Casimir inequalities for the spin-½ Heisenberg chain of linked squares

Each cell n ∈ ℤ has spins aₙ, bₙ, cₙ and dₙ of length ½ (ħ = 1), and

H = Σₙ [aₙ·bₙ + aₙ·cₙ + bₙ·dₙ + cₙ·dₙ + dₙ·aₙ₊₁].

Bound the ground-state energy per cell, e, in exact rationals by adding angular momenta.

Bounds and percentage ranges are rounded outwards (lower ends down, upper ends up). The gap and percentages come from the printed bounds.

Averaged over n, let x = ⟨aₙ·bₙ + aₙ·cₙ + bₙ·dₙ + cₙ·dₙ⟩/4 and y = ⟨dₙ·aₙ₊₁⟩, so that e = 4x + y. A block here is two groups of spins, with one coupling inside each and one between them. The pairs in a group of total length A add up to [A(A + 1) − Σs(s + 1)]/2, and groups of lengths A ≥ B have a scalar product in [−B(A + 1), AB]. A block's lowest level, averaged over its images under the lattice's symmetries, is a linear inequality on the means, and a linear program combines these.

Single bonds give x ≥ −3/4 and y ≥ −3/4, so e ≥ −3 − 3/4 = −15/4 = −3.75.

Blocks of three spins:
- a₁·(b₁ + c₁) ≥ −½×(1 + 1), so x ≥ −1/2 (the last optimum had −3/4).
- d₁·(c₁ + a₂) ≥ −½×(1 + 1), so x + y ≥ −1 (was −3/2).
Then e = 3x + (x + y) ≥ −3/2 − 1 = −5/2 = −2.5. An optimal point is x = −1/2, y = −1/2.

Blocks of four spins:
- d₁·(b₁ + c₁ + a₂) ≥ −½×(3/2 + 1), so 2x + y ≥ −5/4 (was −3/2).
Then e = 2x + (2x + y) ≥ −1 − 5/4 = −9/4 = −2.25. An optimal point is x = −1/2, y = −1/4. Such blocks of five or six gain nothing in x and y alone.

All two-group blocks of up to six among seven consecutive spins (ordered a₁, b₁, c₁, d₁, a₂, …), with 11 unknowns, stay at −9/4.

From above, take products of blocks in which two groups at full length are coupled to their least total spin. The projection theorem gives the moments, and a bond between blocks has their product. Periods of 1 and 2 cells were searched.
- Single spins, repeated every two cells: point a₁, d₁, b₂, c₂ up and b₁, c₁, a₂, d₂ down. Then x = −1/4 and y = −1/4, so e ≤ −5/4 = −1.25.
- Pairs, repeated every cell: couple a₁ with b₁ to a singlet, so that ⟨a₁·b₁⟩ = −3/4; likewise c₁ with d₁. Then x = (−2×3/4 + 2×0)/4 = −3/8 and y = 0, so e ≤ −3/2 = −1.5.
- Up to five spins, repeated every cell: couple a₁ + d₁ (spin 1) with b₁ + c₁ (spin 1) to a singlet, so that, for example, ⟨a₁·b₁⟩ = −1/2. Then x = −1/2 and y = 0, so e ≤ −2.

Numerically, weighted clusters of 13 spins certify e ≥ −2.0905 (0.3 s for the best cluster tried), and a matrix-product state of bond dimension 32 certifies e ≤ −2.0889 (0.7 s). The gap between the rational bounds −9/4 and −2 is 0.250, about 12% of |e| ≈ 2.0889. By the numerical bounds, the rational lower bound's own error is 63 to 65% of that gap.

The matrix-product state has x = −0.4746 and y = −0.1907 (uncertified). Its excess over −9/4 is the sum of each inequality's slack times its multiplier:

inequality | slack | multiplier | product
x ≥ −1/2 | 0.0254 | 2 | 0.0508
2x + y ≥ −5/4 | 0.1101 | 1 | 0.1101

These products, from the rounded means, add up to 0.1609.

With coupling J on the y bonds, e = 4x + Jy. The inequalities above give:

J | optimal x, y | e ≥
0 to 2 | −1/2, −1/4 | −2 − (1/4)J
2 to 4 | −1/4, −3/4 | −1 − (3/4)J